Order of two Bloch levels at Γ in a hexagonal lattice with space group P31m

A particle in the infinite continuum has H = −∇² + V, with

V = C₁ + 0.3 C₂
C₁ = [cos x + cos y + cos(x − y)] sin z
C₂ = cos(2x − y + z) + cos(x − 2y − z) + cos(x + y − z)

The coordinates are the phases bᵢ·r of the cell's reciprocal basis, so ∇² = ∂x² + ∂x∂y + ∂y² + 0.5∂z², with energies in units of ħ²b₁²/2m. Reciprocal vectors G = (h, j, l) have integer entries, and |G|² = h² + hj + j² + 0.5l².

At Bloch vector k = (0, 0, 0), sector A is even under (x, y, z) → (−x, −x + y, z) and (y, x, z). Sector B is odd under (−x, −x + y, z) and (y, x, z). Bound their lowest levels, E_A and E_B, and Δ = E_B − E_A.

Bounds are rounded outwards (lower ones down, upper ones up), and each term in a sum's upper bound is rounded up. Percentages, and bounds on Δ for this V, come from the printed numbers.

Term by term V ≥ −(1×3 + 0.3×3) = −3.9, and subdividing the cell proves V ≥ v = −3.14.

Sector A has symmetrized waves of kinetic energy 0, 0.5, 0.5, …, of which three are needed.

function | kinetic energy t | mean square
f₁ = 1 | 0 | 1
f₂ = [cos x + cos y + cos(x − y)] sin z | 1.5 | 3/4
f₃ = cos(2x − y + z) + cos(x − 2y − z) + cos(x + y − z) | 3.5 | 3/2

C₁f₁ = f₂
C₂f₁ = f₃
Vf₁ = f₂ + 0.3 f₃

So f₁ has energy θ = 0, and squared couplings (after normalization) w₂ = 1²×(3/4) = 0.75 and w₃ = 0.3²×(3/2) = 0.135. W = V − v is nonnegative with mean 3.14 in f₁, so Cauchy–Schwarz gives W ≥ |Wf₁⟩⟨Wf₁|/⟨f₁, Wf₁⟩ (Aronszajn). This rank-one term lifts the lowest level of −∇² + v from −3.14 to at least E, for any E between that and the next level, −2.64, at which Σ w/(t + v − E) ≤ 3.14²/(E + 3.14) − 3.14. At E = −2.65 the left side is 0.75/1.01 + 0.135/3.01 ≤ 0.743 + 0.045 = 0.788 and the right is at least 16.981, so E_A ≥ −2.65. V averages 0 in f₂, so f₁ + u f₂ has energy (1.5 u + 1.125 u²)/(1 + 0.75 u²), and u = −0.53 gives E_A ≤ −0.39.

Sector B starts at t = 1, 1.5, 1.5, …, of which six are needed.

function | t | mean square
g₁ = sin x − sin y − sin(x − y) | 1 | 3/2
g₂ = [sin x − sin y − sin(x − y)] sin z | 1.5 | 3/4
g₃ = [sin x − sin y − sin(x − y)] cos z | 1.5 | 3/4
g₄ = [sin 2x − sin 2y − sin(2x − 2y)] sin z | 4.5 | 3/4
g₅ = [sin 2x − sin 2y − sin(2x − 2y)] cos z | 4.5 | 3/4
g₆ = sin(3x − 2y + z) − sin(3x − y + z) + sin(2x − 3y − z) − sin(2x + y − z) − sin(x − 3y − z) + sin(x + 2y − z) | 7.5 | 3

C₁g₁ = −g₂ + (1/2) g₄
C₂g₁ = g₃ − g₅ − (1/2) g₆
Vg₁ = −g₂ + 0.3 g₃ + 0.5 g₄ − 0.3 g₅ − 0.15 g₆

Here θ = 1, and w₂ = 1²/2 = 0.5, w₃ = 0.3²/2 = 0.045, w₄ = 0.5²/2 = 0.125, w₅ = 0.3²/2 = 0.045 and w₆ = 0.15²×2 = 0.045. Now W has mean 3.14, and E = −1.68 lies between −2.14 and −1.64. The sum is 0.545/0.04 + 0.17/3.04 + 0.045/6.04 ≤ 13.625 + 0.056 + 0.008 = 13.689, against 3.14²/0.46 − 3.14 ≥ 18.293, so E_B ≥ −1.68. V averages 0 in g₂, so g₁ + u g₂ has energy (1 − u + 0.75 u²)/(1 + 0.5 u²), and u = 1 gives E_B ≤ 0.50.

So far −1.29 ≤ Δ ≤ 3.15, which leaves the order open. Now let P project on a sector's n functions of least kinetic energy, listed above or not. Ritz's upper bound ignores the rest. Schur's lower bound keeps the couplings to them, but lowers V to −3.14 among them. Aronszajn's lowers W = V + 3.14 ≥ 0 to WP(PWP)⁻¹PW, and also bounds the second level, which Temple's inequality needs.

sector | n | Ritz (upper) | Schur | Aronszajn | Temple | (upper − best lower)/splitting | time
A | 1 | 0.00 | −2.65 | −2.65 | no bound | 233% | 4 ms
A | 3 | 0.00 | −2.42 | −2.19 | no bound | 192% | 4 ms
A | 8 | −0.56 | −1.16 | −1.00 | −45.83 | 39% | 4 ms
A | 21 | −0.734 | −0.796 | −0.787 | −1.133 | 4.7% | 5 ms
A | 50 | −0.76802 | −0.76906 | −0.76900 | −0.78502 | 0.086% | 9 ms
A | 113 | −0.7688101 | −0.7688148 | −0.7688147 | −0.7689622 | 0.00040% | 23 ms
B | 1 | 1.00 | −1.84 | −1.68 | no bound | 235% | 3 ms
B | 3 | 0.48 | −0.36 | −0.27 | no bound | 66% | 3 ms
B | 8 | 0.386 | 0.357 | 0.358 | 0.281 | 2.5% | 4 ms
B | 18 | 0.3729 | 0.3700 | 0.3700 | 0.3553 | 0.25% | 4 ms
B | 47 | 0.370984 | 0.370941 | 0.370942 | 0.370440 | 0.0037% | 8 ms
B | 104 | 0.37095035 | 0.37095009 | 0.37095009 | 0.37094468 | 2.3×10⁻⁵% | 20 ms

Hence 1.13976019 ≤ Δ ≤ 1.13976505, and A is lower. Among all the levels at this k (uncertified), E_A is band 1 and E_B is band 4.

First-order perturbation theory gives Δ = 1. Second order gives 0 − 0.75/1.5 − 0.135/3.5 ≈ −0.539 for A, which is provably too high, by about 20% of |Δ|. For B it gives 1 − 0.545/0.5 − 0.17/3.5 − 0.045/6.5 ≈ −0.145, which is provably too low, by about 45% of |Δ|.

By Hellmann–Feynman, ⟨C⟩ is a level's slope in that term's amplitude. Every term has mean 0 in f₁ and g₁. The means in the converged states are uncertified, and the last column is proved.

term | mean in state A | in state B | Δ without the term
C₁ | −1.60 | −0.80 | [0.938, 0.939]
C₂ | −0.21 | −0.35 | [1.16, 1.17]